Classical Heisenberg spins on the square-kagome lattice, with J₁, J₂, J₃, J₄ and J₆

The infinite square-kagome lattice has sites (−1,−1), (1,−1), (−1,1), (1,1) of type A and (3,0), (0,3) of type B, repeated with periods (6,0) and (0,6), with metric R² = x² + y². Each site has a classical unit vector S in three dimensions, and H = Σ J Sᵢ·Sⱼ, counting each pair once, with couplings labelled by symmetry class.

class | R² | example | pairs per site
1 | 4 | (−1,1) to (1,1), A–A | 2/3
2 | 5 | (1,1) to (3,0), A–B | 4/3
3 | 8 | (−1,−1) to (1,1), A–A | 1/3
4 | 16 | (1,1) to (5,1), A–A | 2/3
6 | 18 | (3,0) to (0,3), B–B | 2/3

Bound the ground-state energy per site, E₀, for (J₁, J₂, J₃, J₄, J₆) = (5, −5, 4, 3, 2), (5, 2, −5, 1, 5), (−12, 6, 2, 3, 2) and (−5, 4, 1, 2, 2).

Decimal bounds are rounded outwards (lower ones down, upper ones up). Gaps come from the printed bounds.

The Luttinger–Tisza method relaxes |S| = 1 on every site to ⟨|S|²⟩ = 1 on average. The energy is then a quadratic form in Fourier modes, so E₀ ≥ min λ(k), where λ is the lowest eigenvalue of Λ = ½ Σ J e^(ik·r), summed over the separations r from one sublattice to another. Here k·r = ux + vy, and the sublattices are those of (1,1), (1,−1), (−1,1), (−1,−1), (0,3) and (3,0). The nonzero upper entries are
Λ₁₂ = Λ₃₄ = (1/2)J₁ e^(−2iv) + (1/2)J₄ e^(4iv)
Λ₁₃ = Λ₂₄ = (1/2)J₁ e^(−2iu) + (1/2)J₄ e^(4iu)
Λ₁₄ = (1/2)J₃ e^(i(−2u−2v))
Λ₁₅ = (1/2)J₂ e^(i(−u+2v))
Λ₁₆ = (1/2)J₂ e^(i(2u−v))
Λ₂₃ = (1/2)J₃ e^(i(−2u+2v))
Λ₂₅ = (1/2)J₂ e^(i(−u−2v))
Λ₂₆ = (1/2)J₂ e^(i(2u+v))
Λ₃₅ = (1/2)J₂ e^(i(u+2v))
Λ₃₆ = (1/2)J₂ e^(i(−2u−v))
Λ₄₅ = (1/2)J₂ e^(i(u−2v))
Λ₄₆ = (1/2)J₂ e^(i(−2u+v))
Λ₅₆ = 2J₆ cos 3u cos 3v

Symmetric points of the zone, with some exact eigenvalues, are:
k₁ = (0°, 0°): −2J₆, (J₃ − 2J₁ − 2J₄)/2, −J₃/2 (×2), and two more
k₂ = (30°, 0°): (−J₃ − 2J₄)/2, (J₃ − 2J₁)/2, and four more
k₃ = (30°, 30°): (2J₁ + J₃ − 2J₄)/2, (J₃ + 2J₄ − 2J₁)/2, and four more

For (5, −5, 4, 3, 2), in terms of each class's mean C = ⟨Sᵢ·Sⱼ⟩, the energy per site is E = (10/3)C₁ − (20/3)C₂ + (4/3)C₃ + 2C₄ + (4/3)C₆ ≥ −44/3. A squared sum of the spins a, b, c, … of a cluster is never negative, and averaging it over the cluster's symmetry images constrains these means. Brackets give the classes of its pairs. Elaborate squares can do better than simple ones, but are listed only where they match the best bound from λ.
On the triangle a (1,−1), b (3,0), c (1,1) [ac in class 1; ab, bc in 2], L₁ = ⟨|a − b + c|²⟩ = 3 + 2C₁ − 4C₂ ≥ 0.
On the triangle a (3,0), b (1,1), c (0,3) [ab, bc in 2; ac in 6], L₂ = ⟨|a − b + c|²⟩ = 3 − 4C₂ + 2C₆ ≥ 0.
On the square a (−1,−1), b (1,−1), c (−1,1), d (1,1) [ab, ac, bd, cd in 1; ad, bc in 3], ⟨|a + b + c + d|²⟩ = 4 + 8C₁ + 4C₃, so L₃ = 1 + 2C₁ + C₃ ≥ 0.
On (3,0), (1,1), (5,1) [ab, ac in 2; bc in 4], L₄ = ⟨|b + c − a|²⟩ = 3 − 4C₂ + 2C₄ ≥ 0. So E + 7 = (1/3)L₁ + (2/3)L₂ + (4/3)L₃ + (2/3)L₄ + (2/3)(1 + C₄) ≥ 0.
In floating point, λ = −6, −5, −6.0990 at the symmetric points. The least found is −6.0990, at k₃. A grid of N steps along each reciprocal period misses at most B(2π/N)²/8, where B sums bounds on Λ's second derivatives in those phases. With B = 38/9, the grids N = 8, 64, 8192 (refined only where needed, in interval arithmetic) each have the least λ = −6.09902, and so prove E₀ ≥ −6.43, −6.1042, −6.0991, in 0.3 s.
Lyons and Kaplan fix ⟨|S|²⟩ on each type of site, so a shift of Λ’s diagonal that sums to zero costs unit spins nothing. Adding −1/12 on A and 1/6 on B lifts the least λ to −73/12, at k₁ and k₃. With B = 38/9, the grid N = 8192 has the least λ = −73/12, and so proves E₀ ≥ −6.0834, in 0.1 s.
Coplanar spins at azimuth k·r + φ on the site at r (one φ for each sublattice), with k = (−30°, −30°), φ = (0°, 30°, −150°, 60°, −15°, 75°), all at polar angle 90° (as whenever none is given), have C = (0, 0.7071, −1, 0, 0) and E ≤ −6.0473. Noncoplanar spins with k = (30°, −30°), φ = (180°, 30°, −30°, 0°, −45°, 45°) and polar angles (62.1°, 117.9°, 117.9°, 62.1°, 90°, 90°) have C = (−0.21896, 0.62492, −0.56208, −0.21896, 0) and E ≤ −6.0833. So −6.0834 ≤ E₀ ≤ −6.0833. Relative to the size of the upper bound, the gaps were 141% (bonds), 15% (squares), 0.26% (Luttinger–Tisza) and 0.0016% (Lyons–Kaplan, all from the grid and rounding).

For (5, 2, −5, 1, 5), E = (10/3)C₁ + (8/3)C₂ − (5/3)C₃ + (2/3)C₄ + (10/3)C₆ ≥ −35/3.
On a (1,−1), b (−3,0), c (−1,1), d (1,1), e (0,3) [ad, cd in 1; bc, ce, de in 2; ac in 3; ab, ae, bd in a further class 5, with R² = 17; be in 6], ⟨|b + 3c + 2d + e − a|²⟩ = 16 + 8C₁ + 16C₂ − 6C₃ + 2C₆, so L₅ = 8 + 4C₁ + 8C₂ − 3C₃ + C₆ ≥ 0. So E + 9 = (1/3)L₅ + 2(1 + C₁) + (2/3)(1 − C₃) + (2/3)(1 + C₄) + 3(1 + C₆) ≥ 0.
Here λ = −10, −15/2, −13/2 at the symmetric points. The least found is −10, at k₁. That is weaker than the bound so far. The eigenvector at (0°, 0°) would need |S|² = (0, 0, 0, 0, 3, 3) on the sublattices.
Adding −1/2 on A and 1 on B lifts the least λ to −9, at k₁.
Collinear spins with k = (0°, 0°), φ = (0°, 180°, 180°, 0°, 0°, 180°) have C = (−1, 0, 1, −1, −1) and E = −9. So E₀ = −9. The gaps were 30% (bonds) and 0 (squares).

For (−12, 6, 2, 3, 2), E = −8C₁ + 8C₂ + (2/3)C₃ + 2C₄ + (4/3)C₆ ≥ −20.
On the sites of L₄, ⟨|2a + b + c|²⟩ = 6 + 8C₂ + 2C₄, so L₆ = 3 + 4C₂ + C₄ ≥ 0.
On the sites of L₃, ⟨|a − b − c + d|²⟩ = 4 − 8C₁ + 4C₃, so L₇ = 1 − 2C₁ + C₃ ≥ 0.
On the sites of L₄, L₈ = ⟨|a + b + c|²⟩ = 3 + 4C₂ + 2C₄ ≥ 0.
On the sites of L₂, L₉ = ⟨|a + b + c|²⟩ = 3 + 4C₂ + 2C₆ ≥ 0. So E + 40/3 = (2/3)L₆ + (2/3)L₇ + (2/3)L₈ + (2/3)L₉ + (20/3)(1 − C₁) ≥ 0.
Here λ = −12.3923, −13.6394, −14 at the symmetric points. The least found is −14, at k₃. That is weaker than the bound so far. The eigenvector at (30°, 30°) would need |S|² = (3/2, 3/2, 3/2, 3/2, 0, 0) on the sublattices.
Adding 9/4 on A and −9/2 on B lifts the least λ to −12.9902, at k₂. With B = 14/3, the grid N = 8192 has the least λ = −12.99019, and so proves E₀ ≥ −12.9902.
Coplanar spins with k = (14.6°, 14.6°), φ = (0°, 24.6°, 24.6°, 49.2°, −155.4°, −155.4°) have C = (0.99678, −0.74835, 0.99357, 0.12187, 0.52094) and E ≤ −12.3603. Coplanar spins with k = (0°, 30°), φ = (0°, 60°, 0°, 60°, 180°, −150°) and polar angles (52.8°, 52.8°, 52.8°, 52.8°, 180°, 108.8°) have C = (1, −0.77674, 1, 0.36554, 0.32227) and E ≤ −12.3864. Coplanar spins, optimized in the 24-site cell with periods (12,0), (0,12) (directions not listed), have C = (1, −0.7071, 1, 0, 0) and E ≤ −12.9901. So −12.9902 ≤ E₀ ≤ −12.9901. The gaps were 54% (bonds), 2.6% (squares) and 0.00077% (Lyons–Kaplan, all from the grid and rounding).

For (−5, 4, 1, 2, 2), E = −(10/3)C₁ + (16/3)C₂ + (1/3)C₃ + (4/3)C₄ + (4/3)C₆ ≥ −35/3. Better, E + 7 = (1/3)L₇ + (2/3)L₈ + (2/3)L₉ + (8/3)(1 − C₁) ≥ 0.
Here λ = −5.7740, −6.8394, −13/2 at the symmetric points. The least found is −6.8394, at k₂. With B = 34/9, the grids N = 8, 64, 8192 each have the least λ = −6.83939, and so prove E₀ ≥ −7.14, −6.8440, −6.8394, in 0.1 s. The eigenvector at (30°, 0°) would need |S|² = (1.1177, 1.1177, 1.1177, 1.1177, 1.5292, 0) on the sublattices.
Adding 5/9 on A and −10/9 on B lifts the least λ to −6.7712, at k₂. With B = 34/9, the grid N = 8192 has the least λ = −6.7712, and so proves E₀ ≥ −6.7713, in 0.1 s.
Coplanar spins with k = (−17.7°, 17.7°), φ = (0°, 25°, −25°, 0°, 180°, 180°) have C = (0.98357, −0.66767, 0.96741, −0.10106, 0.36050) and E ≤ −6.1710. Coplanar spins with k = (0°, −30°), φ = (0°, −60°, 0°, −60°, 0°, 150°) and polar angles (116.3°, 116.3°, 116.3°, 116.3°, 0°, 93.6°) have C = (1, −0.65498, 1, 0.19631, −0.06279) and E ≤ −6.3152. Coplanar spins, optimized in the 24-site cell with periods (12,0), (0,12) (directions not listed), have C = (1, −0.7071, 1, 0, 0) and E ≤ −6.7712. So −6.7713 ≤ E₀ ≤ −6.7712. The gaps were 72% (bonds), 3.4% (squares), 1.0% (Luttinger–Tisza) and 0.0015% (Lyons–Kaplan, all from the grid and rounding).